A lower bound worked in full for H₂AlNH₂, (4e, 4o)

The model geometry is C2v, with these bond lengths in Å: Al–N 1.80; N–H1, N–H2 1.01; Al–H3, Al–H4 1.59. Angles: H1–N–Al 125°, H3–Al–N 121°. Dihedral: H1–N–Al–H3 −90°. H is the Coulomb Hamiltonian of 4 electrons in the 4 natural orbitals of a ¹A₁ CASSCF/cc-pVDZ solution, with 10 inner orbitals (6 a₁, 1 b₁, 3 b₂) kept full.

Orbitals (C2v labels; main atomic weights):
1 (a₁): σ(N–H); N 2p 42%, H1/H2 1s 38%
2 (b₁): σ(N–H); N 2p 60%, H1/H2 1s 38%
3 (a₁): σ*(N–H); H1/H2 1s 57%, N 2s 19%
4 (b₁): σ*(N–H); H1/H2 1s 57%, N 2p 37%

With E_pq = Σ_σ a†_pσ a_qσ, and leaving out the constant energy of the nuclei and inner orbitals, H = Σ h_pq E_pq + ½ Σ (pq|rs)(E_pq E_rs − δ_qr E_ps). The integrals below, rounded to whole millihartrees (mEh), define this finite model, whose lower bounds say nothing about the continuum. Those not related to them by permutation symmetry are zero.
h₁₁ = −2514, h₂₂ = −2238, h₃₃ = −1453, h₄₄ = −1369, h₁₃ = −334, h₂₄ = 276
(11|11) = 670, (22|22) = 581, (33|33) = 664, (44|44) = 646, (11|22) = 577, (11|33) = 645, (11|44) = 586, (22|33) = 567, (22|44) = 588, (33|44) = 605
(12|12) = 121, (13|13) = 150, (14|14) = 48, (23|23) = 62, (24|24) = 140, (34|34) = 124
(11|13) = 134, (11|24) = −84, (12|14) = 17, (12|23) = −38, (12|34) = −111, (13|22) = 81, (13|24) = −114, (13|33) = 134, (13|44) = 104, (14|23) = −52, (14|34) = −26, (22|24) = −94, (23|34) = 47, (24|33) = −79, (24|44) = −125

Enclose its lowest singlet energy E by a trial state and a certificate short enough to check.

Energy bounds are rounded outwards (lower ones down, upper ones up), and floors on eigenvalues and the certificate's constant are rounded down. Gaps come from the printed energies.

The determinant Φ with occupations |2200⟩ has E₀ = 2h₁₁ + 2h₂₂ + (11|11) + (22|22) + 4(11|22) − 2(12|12) = −6187. These orthogonal functions have its spin:
E₃₁E₄₂Φ, with squared norm 4 and coupling to Φ 4(13|24) − 2(14|23) = −352
E₃₁²Φ/2, with coupling to Φ (13|13) = 150, lies −2h₁₁ + 2h₃₃ − (11|11) + (33|33) − 4(11|22) + 4(22|33) + 2(12|12) − 2(23|23) = 2194 above it
E₄₂²Φ/2, with coupling to Φ (24|24) = 140
E₃₂²Φ/2, with coupling to Φ (23|23) = 62
E₄₁²Φ/2, with coupling to Φ (14|14) = 48
On Φ and these, H − E₀ has the lower triangle [0; −352, 9174; 150, −234, 2194; 140, −234, 0, 1985; 62, 326, 121, 124, 1867; 48, 326, 124, 121, 0, 2272]. The coefficients 1, 0.04, −0.06, −0.06, −0.03, −0.02 give E ≤ −6187 − 33.8757/1.0149 ≤ −6220.37. Full CI, which is numerically exact, gives E ≤ −6226.720, so the correlation energy E₀ − E is 39.720 mEh.

On 4 electrons, H is a sum over pairs of K = (h + h′)/3 + v, where h and h′ act on the pair's two electrons and v is their repulsion. A singlet has on average 3 singlet and 3 triplet pairs. Each costs at least K's lowest eigenvalue for its spin (the D condition). The normalized pair 11 has 2×(−2514)/3 + 670 = −1006.0, and 12 has (−2514 − 2238)/3 + 577 ± 121. Here are K's blocks, as rounded lower triangles, each with a floor on its eigenvalues that was proved by exact elimination.
Singlet 11, 13, 22, 24, 33, 44: [−1006.0; 32.1, −527.3; 121.0, −53.7, −911.0; 24.0, −163.0, −2.8, −474.3; 150.0, 32.1, 62.0, 66.5, −304.7; 48.0, −36.8, 140.0, −46.7, 124.0, −266.7] ≥ −1107.5
Singlet 12, 14, 23, 34: [−886.0; 25.0, −660.3; −68.3, −225.0, −601.3; −166.0, −33.3, 60.0, −211.7] ≥ −936.2
Triplet 12, 14, 23, 34: [−1128.0; −9.0, −756.3; −7.7, 3.0, −725.3; −62.0, 18.7, 34.0, −459.7] ≥ −1133.9
Triplet 13, 24: [−827.3; −59.0, −754.3] ≥ −860.3
So E ≥ −3×1107.5 − 3×1133.9 = −6724.2, a gap of 1252% of the correlation energy.

Holes give the Q condition. The full shell has the Fock elements F₁₁ = −2514 + 670 + 2×577 − 121 + 2×645 − 150 + 2×586 − 48 = 1453, F₂₂ = −2238 + 581 + 2×577 − 121 + 2×567 − 62 + 2×588 − 140 = 1484, F₃₃ = −1453 + 664 + 2×645 − 150 + 2×567 − 62 + 2×605 − 124 = 2509, F₄₄ = −1369 + 646 + 2×586 − 48 + 2×588 − 140 + 2×605 − 124 = 2523, F₁₃ = 368 and F₂₄ = −333, and the energy tr(h + F) = 395. Its 4 holes have −F for h and the same repulsion, and form 3 singlet and 3 triplet pairs.
Singlet 11, 13, 22, 24, 33, 44: [−298.7; 16.0, −525.7; 121.0, −53.7, −408.3; 24.0, −163.0, 24.0, −607.7; 150.0, 16.0, 62.0, 66.5, −1008.7; 48.0, −36.8, 140.0, −19.8, 124.0, −1036.0] ≥ −1169.2
Singlet 12, 14, 23, 34: [−281.0; 44.0, −691.3; −79.7, −225.0, −702.0; −166.0, −44.7, 79.0, −948.3] ≥ −1000.4
Triplet 12, 14, 23, 34: [−523.0; 10.0, −787.3; 3.7, 3.0, −826.0; −62.0, 7.3, 15.0, −1196.3] ≥ −1202.8
Triplet 13, 24: [−825.7; −59.0, −887.7] ≥ −923.4
So E ≥ 395 − 3×1169.2 − 3×1202.8 = −6721.0, a gap of 1244%.

Subtracting squares first does better. Let γ_pq = ⟨E_pq⟩ and Γ_pq,rs = Σ_στ ⟨a†_pσ a†_qτ a_sτ a_rσ⟩ = Γ_qp,sr = Γ_rs,pq in a real state, so that ⟨H⟩ = Σ h_pq γ_pq + ½ Σ (pr|qs) Γ_pq,rs. ‖B‖² is ⟨B†B⟩ summed over any spin components, P†_pq = a†_p↑a†_q↓ + a†_q↑a†_p↓ (one term if p = q), and σ_pq = a†_p σ a_q with Pauli's matrices.
s₁ = ‖P†₁₂ − 0.4P†₂₃ − 0.08P†₃₄‖² = 2.3328 − γ₁₁ − 1.16γ₂₂ − 0.1664γ₃₃ − 0.0064γ₄₄ + 0.8γ₁₃ − 0.064γ₂₄ + Γ₁₂,₁₂ + Γ₁₂,₂₁ + 0.16Γ₂₃,₂₃ + 0.16Γ₂₃,₃₂ + 0.0064Γ₃₄,₃₄ + 0.0064Γ₃₄,₄₃ − 0.8Γ₁₂,₂₃ − 0.8Γ₁₂,₃₂ − 0.16Γ₁₂,₃₄ − 0.16Γ₁₂,₄₃ + 0.064Γ₂₃,₃₄ + 0.064Γ₂₃,₄₃
s₂ = ‖P†₂₂ + 0.87P†₁₁ + 0.09P†₃₃ + 0.08P†₄₄‖² = 1.7714 − 0.7569γ₁₁ − γ₂₂ − 0.0081γ₃₃ − 0.0064γ₄₄ + 0.37845Γ₁₁,₁₁ + 0.5Γ₂₂,₂₂ + 0.00405Γ₃₃,₃₃ + 0.0032Γ₄₄,₄₄ + 0.87Γ₁₁,₂₂ + 0.0783Γ₁₁,₃₃ + 0.0696Γ₁₁,₄₄ + 0.09Γ₂₂,₃₃ + 0.08Γ₂₂,₄₄ + 0.0072Γ₃₃,₄₄
s₃ = ‖E₃₄ − 0.96E₁₂ − 0.18E₁₄‖² = 0.9216γ₂₂ + 1.0324γ₄₄ + 0.3456γ₂₄ + 0.9216Γ₁₂,₂₁ + 0.0324Γ₁₄,₄₁ + Γ₃₄,₄₃ + 0.3456Γ₁₂,₄₁ − 1.92Γ₁₄,₂₃ − 0.36Γ₁₄,₄₃
s₄ = ‖E₁₃ − 0.83E₂₄ + 0.13E₃₁ − 0.13E₄₂‖² = 0.0169γ₁₁ + 0.0169γ₂₂ + γ₃₃ + 0.6889γ₄₄ + 1.0169Γ₁₃,₃₁ + 0.7058Γ₂₄,₄₂ + 0.26Γ₁₁,₃₃ − 0.4758Γ₁₂,₃₄ − 1.6938Γ₁₄,₃₂ + 0.2158Γ₂₂,₄₄
s₅ = ‖σ₁₃ − 0.76σ₂₄ − 0.11σ₃₁ + 0.1σ₄₂‖² = 0.0363γ₁₁ + 0.03γ₂₂ + 3γ₃₃ + 1.7328γ₄₄ − 2.0242Γ₁₃,₁₃ − 1.0121Γ₁₃,₃₁ − 1.1752Γ₂₄,₂₄ − 0.5876Γ₂₄,₄₂ + 0.66Γ₁₁,₃₃ − 0.3672Γ₁₂,₃₄ − 0.7344Γ₁₂,₄₃ + 3.084Γ₁₄,₂₃ + 1.542Γ₁₄,₃₂ + 0.456Γ₂₂,₄₄
s₆ = ‖E₂₃ + 0.77E₃₄ − 0.75E₁₂ + 0.37E₂₁‖² = 0.1369γ₁₁ + 0.5625γ₂₂ + γ₃₃ + 0.5929γ₄₄ + 0.74γ₁₃ + 0.6994Γ₁₂,₂₁ + Γ₂₃,₃₂ + 0.5929Γ₃₄,₄₃ − 0.555Γ₁₁,₂₂ + 0.74Γ₁₂,₂₃ − 1.5Γ₁₃,₂₂ + 0.5698Γ₁₃,₂₄ − 1.155Γ₁₄,₂₃ + 1.54Γ₂₄,₃₃
s₇ = ‖σ₁₂ − 0.86σ₃₄ − 0.73σ₄₃ + 0.63σ₂₁‖² = 1.1907γ₁₁ + 3γ₂₂ + 1.5987γ₃₃ + 2.2188γ₄₄ − 2.7938Γ₁₂,₁₂ − 1.3969Γ₁₂,₂₁ − 2.545Γ₃₄,₃₄ − 1.2725Γ₃₄,₄₃ − 3.78Γ₁₁,₂₂ + 2.5436Γ₁₃,₂₄ + 5.0872Γ₁₃,₄₂ + 2.6398Γ₁₄,₂₃ + 5.2796Γ₁₄,₃₂ − 3.7668Γ₃₃,₄₄
s₈ = ‖E₁₄ − 0.95E₂₃ − 0.05E₃₂ + 0.03E₄₁‖² = 0.0009γ₁₁ + 0.0025γ₂₂ + 0.9025γ₃₃ + γ₄₄ + 1.0009Γ₁₄,₄₁ + 0.905Γ₂₃,₃₂ + 0.06Γ₁₁,₄₄ − 0.157Γ₁₂,₄₃ − 1.903Γ₁₃,₄₂ + 0.095Γ₂₂,₃₃
s₉ = ‖E₁₄ − 0.99E₄₃ + 0.89E₂₁‖² = 0.7921γ₁₁ + 0.9801γ₃₃ + γ₄₄ + 0.7921Γ₁₂,₂₁ + Γ₁₄,₄₁ + 0.9801Γ₃₄,₄₃ + 1.78Γ₁₁,₂₄ − 1.98Γ₁₃,₄₄ − 1.7622Γ₁₄,₂₃
s₁₀ = ‖E₂₄ + 0.83E₁₃ + 0.02E₄₂ − 0.01E₃₁‖² = 0.0001γ₁₁ + 0.0004γ₂₂ + 0.6889γ₃₃ + γ₄₄ + 0.689Γ₁₃,₃₁ + 1.0004Γ₂₄,₄₂ − 0.0166Γ₁₁,₃₃ + 0.0132Γ₁₂,₃₄ + 1.6596Γ₁₄,₃₂ + 0.04Γ₂₂,₄₄

In ⟨H⟩ − 133.1s₁ − 265s₂ − 88.1s₃ − 334.7s₄ − 28s₅ − 51s₆ − 22s₇ − 173s₈ − 16.4s₉ − 44s₁₀, these coefficients change:
constant: −2.3328×133.1 − 1.7714×265 ≥ −779.92
γ₁₁: −2514 + 133.1 + 0.7569×265 − 0.0169×334.7 − 0.0363×28 − 0.1369×51 − 1.1907×22 − 0.0009×173 − 0.7921×16.4 − 0.0001×44 ≈ −2233.32
γ₂₂: −2238 + 1.16×133.1 + 265 − 0.9216×88.1 − 0.0169×334.7 − 0.03×28 − 0.5625×51 − 3×22 − 0.0025×173 − 0.0004×44 ≈ −2001.43
γ₃₃: −1453 + 0.1664×133.1 + 0.0081×265 − 334.7 − 3×28 − 51 − 1.5987×22 − 0.9025×173 − 0.9801×16.4 − 0.6889×44 ≈ −2136.09
γ₄₄: −1369 + 0.0064×133.1 + 0.0064×265 − 1.0324×88.1 − 0.6889×334.7 − 1.7328×28 − 0.5929×51 − 2.2188×22 − 173 − 16.4 − 44 ≈ −2048.95
γ₁₃: −668 − 0.8×133.1 − 0.74×51 = −812.22
γ₂₄: 552 + 0.064×133.1 − 0.3456×88.1 ≈ 530.07
Γ₁₁,₁₁: 335 − 0.37845×265 ≈ 234.71
Γ₁₂,₁₂: 577 − 133.1 + 2.7938×22 ≈ 505.36
Γ₁₂,₂₁: 121 − 133.1 − 0.9216×88.1 − 0.6994×51 + 1.3969×22 − 0.7921×16.4 ≈ −111.22
Γ₁₃,₁₃: 645 + 2.0242×28 ≈ 701.68
Γ₁₃,₃₁: 150 − 1.0169×334.7 + 1.0121×28 − 0.689×44 ≈ −192.33
Γ₁₄,₄₁: 48 − 0.0324×88.1 − 1.0009×173 − 16.4 ≈ −144.41
Γ₂₂,₂₂: 290.5 − 0.5×265 = 158
Γ₂₃,₂₃: 567 − 0.16×133.1 ≈ 545.7
Γ₂₃,₃₂: 62 − 0.16×133.1 − 51 − 0.905×173 ≈ −166.86
Γ₂₄,₂₄: 588 + 1.1752×28 ≈ 620.91
Γ₂₄,₄₂: 140 − 0.7058×334.7 + 0.5876×28 − 1.0004×44 ≈ −123.8
Γ₃₃,₃₃: 332 − 0.00405×265 ≈ 330.93
Γ₃₄,₃₄: 605 − 0.0064×133.1 + 2.545×22 ≈ 660.14
Γ₃₄,₄₃: 124 − 0.0064×133.1 − 88.1 − 0.5929×51 + 1.2725×22 − 0.9801×16.4 ≈ 16.73
Γ₄₄,₄₄: 323 − 0.0032×265 ≈ 322.15
Γ₁₁,₂₂: 121 − 0.87×265 + 0.555×51 + 3.78×22 ≈ 1.92
Γ₁₁,₂₄: 34 − 1.78×16.4 ≈ 4.81
Γ₁₁,₃₃: 150 − 0.0783×265 − 0.26×334.7 − 0.66×28 + 0.0166×44 ≈ 24.48
Γ₁₁,₄₄: 48 − 0.0696×265 − 0.06×173 ≈ 19.18
Γ₁₂,₂₃: −76 + 0.8×133.1 − 0.74×51 = −7.26
Γ₁₂,₃₂: 162 + 0.8×133.1 = 268.48
Γ₁₂,₃₄: −228 + 0.16×133.1 + 0.4758×334.7 + 0.3672×28 − 0.0132×44 ≈ −37.75
Γ₁₂,₄₁: 34 − 0.3456×88.1 ≈ 3.55
Γ₁₂,₄₃: −104 + 0.16×133.1 + 0.7344×28 + 0.157×173 ≈ −34.98
Γ₁₃,₂₂: −76 + 1.5×51 = 0.5
Γ₁₃,₂₄: −222 − 0.5698×51 − 2.5436×22 ≈ −307.02
Γ₁₃,₄₂: −104 − 5.0872×22 + 1.903×173 ≈ 113.3
Γ₁₃,₄₄: −52 + 1.98×16.4 ≈ −19.53
Γ₁₄,₂₃: −222 + 1.92×88.1 − 3.084×28 + 1.155×51 − 2.6398×22 + 1.7622×16.4 ≈ −109.47
Γ₁₄,₃₂: −228 + 1.6938×334.7 − 1.542×28 − 5.2796×22 − 1.6596×44 ≈ 106.57
Γ₁₄,₄₃: −52 + 0.36×88.1 ≈ −20.28
Γ₂₂,₃₃: 62 − 0.09×265 − 0.095×173 ≈ 21.72
Γ₂₂,₄₄: 140 − 0.08×265 − 0.2158×334.7 − 0.456×28 − 0.04×44 ≈ 32.04
Γ₂₃,₃₄: 94 − 0.064×133.1 ≈ 85.48
Γ₂₃,₄₃: −158 − 0.064×133.1 ≈ −166.52
Γ₂₄,₃₃: 94 − 1.54×51 = 15.46
Γ₃₃,₄₄: 124 − 0.0072×265 + 3.7668×22 ≈ 204.96
Sharing each, unrounded, among its equal moments gives new integrals, and a new K.
Singlet 11, 13, 22, 24, 33, 44: [−1019.46; −1.94, −947.13; 1.92, 0.35, −1018.29; 3.40, −96.86, −8.00, −853.02; 24.48, −1.94, 21.72, 10.93, −762.21; 19.18, −13.81, 32.04, −51.84, 204.96, −721.66] ≥ −1021.88
Singlet 12, 14, 23, 34: [−1017.44; 6.12, −985.83; −4.76, −1.45, −1000.33; −36.37, −41.51, 47.83, −718.15] ≥ −1021.89
Triplet 12, 14, 23, 34: [−795.00; 2.57, −697.01; −2.50, −108.02, −666.61; −1.39, −21.23, 37.65, −751.61] ≥ −795.18
Triplet 13, 24: [−562.46; −210.16, −605.43] ≥ −795.21
So E ≥ −779.92 − 3×1021.89 − 3×795.21 = −6231.22, a gap of 11%, and with the short trial state −6231.22 ≤ E ≤ −6220.37.

What each square buys, with the weights optimized afresh each time:
square | E ≥ with those up to it | E ≥ with all but it
s₁ | −6538 | −6275.7
s₂ | −6399.9 | −6493
s₃ | −6313.4 | −6293.9
s₄ | −6279.7 | −6296.2
s₅ | −6268.3 | −6236.0
s₆ | −6263.3 | −6258.6
s₇ | −6243.3 | −6263.0
s₈ | −6235.7 | −6239.7
s₉ | −6232.7 | −6235.7
s₁₀ | −6230.7 | −6232.7

A semidefinite program over all squares of aa, a†a† and a†a (DQG) certifies −6227.750 (a gap of 2.6%, in 0.07 s). Adding T1 and T2′, the sums of two squares of cubic operators whose three-electron terms cancel, gives −6226.736 (a gap of 0.040%, in 0.2 s).